6 repelling beads joined by 11 springs

Classical beads a to f move in three dimensions. Each of the springs ab, ae, af, bc, be, bf, cd, ce, de, df, ef has the energy r²/2, and each of the 15 pairs of beads adds 1/r, r being their distance. Springs can cross. Enclose the lowest energy E₀.

Bounds are rounded outwards (lower ones down, upper ones up), the best c down, and energies in other dimensions up. Gaps come from the printed bounds.

For any w > 0, 1/r ≥ m(w) − wr²/2 with m = (3/2)w^(1/3), and equality at w = 1/r³. Giving each pair a weight w leaves Σ m(w) plus a quadratic form in the positions, with the matrix Ω = L − L(w), where L is the springs' graph Laplacian and L(w) that of the weights. So Ω ⪰ 0 proves E₀ ≥ Σ m(w).

Equal weights. The degrees are 3, 4, 3, 3, 5, 4, and det(λ − L) = λ(λ − 6)(λ² − 7λ + 11)(λ² − 9λ + 19). Its lowest nonzero root, 2.38197, must cover the eigenvalue 6w of L(w), so w = 0.3969 (rounded down) and E₀ ≥ 16.53.

Paths. There are 11, 4 pairs at graph distances D = 1, 2. Try w = c/D³. By Cauchy–Schwarz a pair's r² is at most D times the sum of r² along a shortest path, so it loads each spring there by c/D², shared equally among such paths. The loads, divided by c, are
bc df: 1 + (7/6)/4 = 1.2917
ae: 1 + 1/4 = 1.25
ce de: 1 + (5/6)/4 = 1.2083
bf cd: 1 + (2/3)/4 = 1.1667
ab af: 1 + (1/2)/4 = 1.125
be ef: 1 + (1/3)/4 = 1.0833
Loads up to 1 keep Ω ⪰ 0, so c ≈ 0.7742. The unrounded c gives m ≈ 1.3773, 0.6887 and E₀ ≥ 17.90. Testing Ω directly allows c = 0.8404, for 18.40.

Free weights. E is convex in the Gram matrix of the beads, so its minimum in 5 dimensions is easy to find, and its unrounded distances give the best w, here rounded down.
pairs | D | r | w | m
ab af | 1 | 1.045 | 0.876 | 1.43524
ae | 1 | 1.117 | 0.717 | 1.34255
bc df | 1 | 1.164 | 0.634 | 1.28861
be ef | 1 | 0.960 | 1.13 | 1.56237
bf | 1 | 1.099 | 0.752 | 1.36405
cd | 1 | 1.096 | 0.758 | 1.36767
ce de | 1 | 1.051 | 0.86 | 1.42645
ac ad | 2 | 1.968 | 0.131 | 0.76181
bd cf | 2 | 1.600 | 0.244 | 0.93732
Ω has the diagonal 0.269, 0.364, 0.373, 0.373, 0.303, 0.364, and exact elimination finds only the positive pivots 0.269, 0.307, 0.005, 0.006, 0.002. So E₀ ≥ 18.8978. Weights of 14 digits (<0.01 s) give 18.903712, and with the best of 150 descents in 3D,
18.903712 ≤ E₀ ≤ 18.903713.

Relative to the upper bound, the gap is 13% with equal weights, 5.3% with paths, 2.7% with the best c and under 0.0001% with free weights. The relaxed optimum spans 3 dimensions (numerically), with Σx² = 2.66, 1.21, 0.378 along its principal axes. The best energies found in 1D (22.2898) and in 2D (19.1132) obey the same bound.